Sum-rule bounds on the polarizability of HBSe

HBSe is linear, in the order H–B–Se along z. It has B–H = 1.19 Å and B–Se = 1.74 Å. Ĥ is the Coulomb Hamiltonian of 8 electrons (32 more are frozen) in 8 orbitals: 9σ² 10σ² 4π⁴ of Hartree–Fock (RHF) in aug-cc-pVDZ, and the 4 virtual combinations spanning their coupled response to an electric field along z. Its rounded integrals define a finite-basis problem, not the continuum one. Energies are in Eh, with totals counted from E(RHF) = −2425.089 Eh. The Fock levels are 9σ −0.659 (48% on B), 10σ −0.496 (69% on Se), 4π −0.374 (78% on Se), v₁ 0.073, v₂ 0.184 and v₃ 0.296. Percentages are uncertified weights of orbitals on atoms and, below, of vectors in excitations i → a of the RHF determinant (only the largest are listed).

ψ is the lowest of 492 ¹A₁ states (in C₂v). An excited state n, at ω above it, has strength s = |⟨n|Z|ψ⟩|², where Z sums the electrons' coordinates. Bound α_zz = 2Σs/ω in atomic units, from the sums m_k = Σsωᵏ, which are expectation values in ψ, and a sharp floor under ω. Bounds are rounded outwards. Widths are taken from the printed bounds; other table entries, intermediate steps and diagnostics use unrounded values.

Z takes ψ into 491 excited ¹A₁ states, as 55% 4π → v₁, 29% 10σ → v₂ and 7.2% 9σ → v₃. The lowest (97% 4π → v₁) has ω ≥ Δ = 0.214. Both ψ and Δ come from an untimed diagonalization, and are then verified. The sums are m₀ = 10.2475, m₁ = 4.09046, m₂ = 1.71253 and m₃ = 0.769012. Putting every ω at Δ gives Unsöld's α_zz ≤ 2m₀/Δ = 20.495/0.214 ≈ 95.8. The mean is a₁ = m₁/m₀ = 0.39917, so by convexity α_zz ≥ 20.495/0.39917 ≈ 51.3. With the variance b₁² = m₂/m₀ − a₁² ≈ 0.00778, the worst case is a 2×2 matrix with elements a₁, b₁ and a* that has one level at Δ. That needs a* = 0.214 + 0.00778/(0.39917 − 0.214) ≈ 0.2560, so α_zz ≤ 20.495/(0.39917 − 0.00778/0.2560) ≈ 55.6. From m₃ the true element is a₂ ≈ 0.6720, and 20.495/(0.39917 − 0.00778/0.6720) ≈ 52.8 is a lower bound again. In general the sums through m_2k fix k Lanczos steps, and α_zz = 2m₀/(a₁ − b₁²/(a₂ − b₂²/…)). As the derivatives of 1/ω alternate in sign, this is too low when cut off after a_k (Gauss), and too high when closed by the a* that puts a pole at Δ (Radau):
k | a_k | b_k | a* | α_zz ≥ | ≤ | width/middle
1 | 0.3992 | 0.08822 | 0.2560 | 51.3 | 55.6 | 8.0%
2 | 0.6720 | 0.4492 | 0.6991 | 52.8 | 54.1 | 2.4%
3 | 1.507 | 0.6337 | 0.7108 | 53.27 | 53.63 | 0.67%
4 | 1.789 | 0.6837 | 0.6476 | 53.365 | 53.456 | 0.17%
5 | 1.851 | 0.8007 | 0.7468 | 53.384 | 53.410 | 0.049%
6 | 1.916 | 0.7300 | 0.6696 | 53.3899 | 53.3961 | 0.012%

The 6 steps take 2 ms. At k = 2, Gauss puts the rounded strengths 9.43 at 0.373 and 0.82 at 0.698, and Radau 1.12 at 0.214, 9.06 at 0.416 and 0.07 at 1.140. The uncertified spectrum's main lines are 4.50 at 0.319 (89% 4π → v₁), 3.92 at 0.446 (70% 10σ → v₂) and 1.44 at 0.451 (76% 4π² → v₁²). Radau's pole at Δ gives 19% of its bound, but that level is dark. The upper side has 58% of the unrounded slack. The oscillator strengths sum to 2m₁ = 8.18, against 8 active electrons.

For comparison, coupled Hartree–Fock with all electrons and all of aug-cc-pVDZ gives α_zz = 54.6 (uncertified). At a frequency ν < 0.214, 2/ω becomes 1/(ω − ν) + 1/(ω + ν). At k = 6, the ν² coefficient of α_zz lies in [399.9, 401.5], and α_zz(ν) in:
ν | k = 1 | k = 2 | k = 6
0.064 | [52.6, 58.2] | [54.4, 56.2] | [55.086, 55.100]
0.13 | [57.4, 69.6] | [59.9, 65.0] | [61.267, 61.354]
0.19 | [66.3, 130.2] | [70.7, 104.4] | [74.2, 75.7]

Changing B–H from 1.19 Å, with new orbitals:
B–H | Δ | m₀ | a₁ | b₁ | α_zz at k = 1 | at k = 6
1.00 Å | 0.214 | 9.720 | 0.4107 | 0.110 | [47.3, 53.0] | [50.0768, 50.0846]
1.40 Å | 0.215 | 10.88 | 0.3832 | 0.0726 | [56.8, 60.2] | [58.2831, 58.2889]
1.60 Å | 0.217 | 11.50 | 0.3675 | 0.0712 | [62.5, 66.3] | [64.0380, 64.0431]

So α_zz rises at each step from 1.00 Å to 1.60 Å.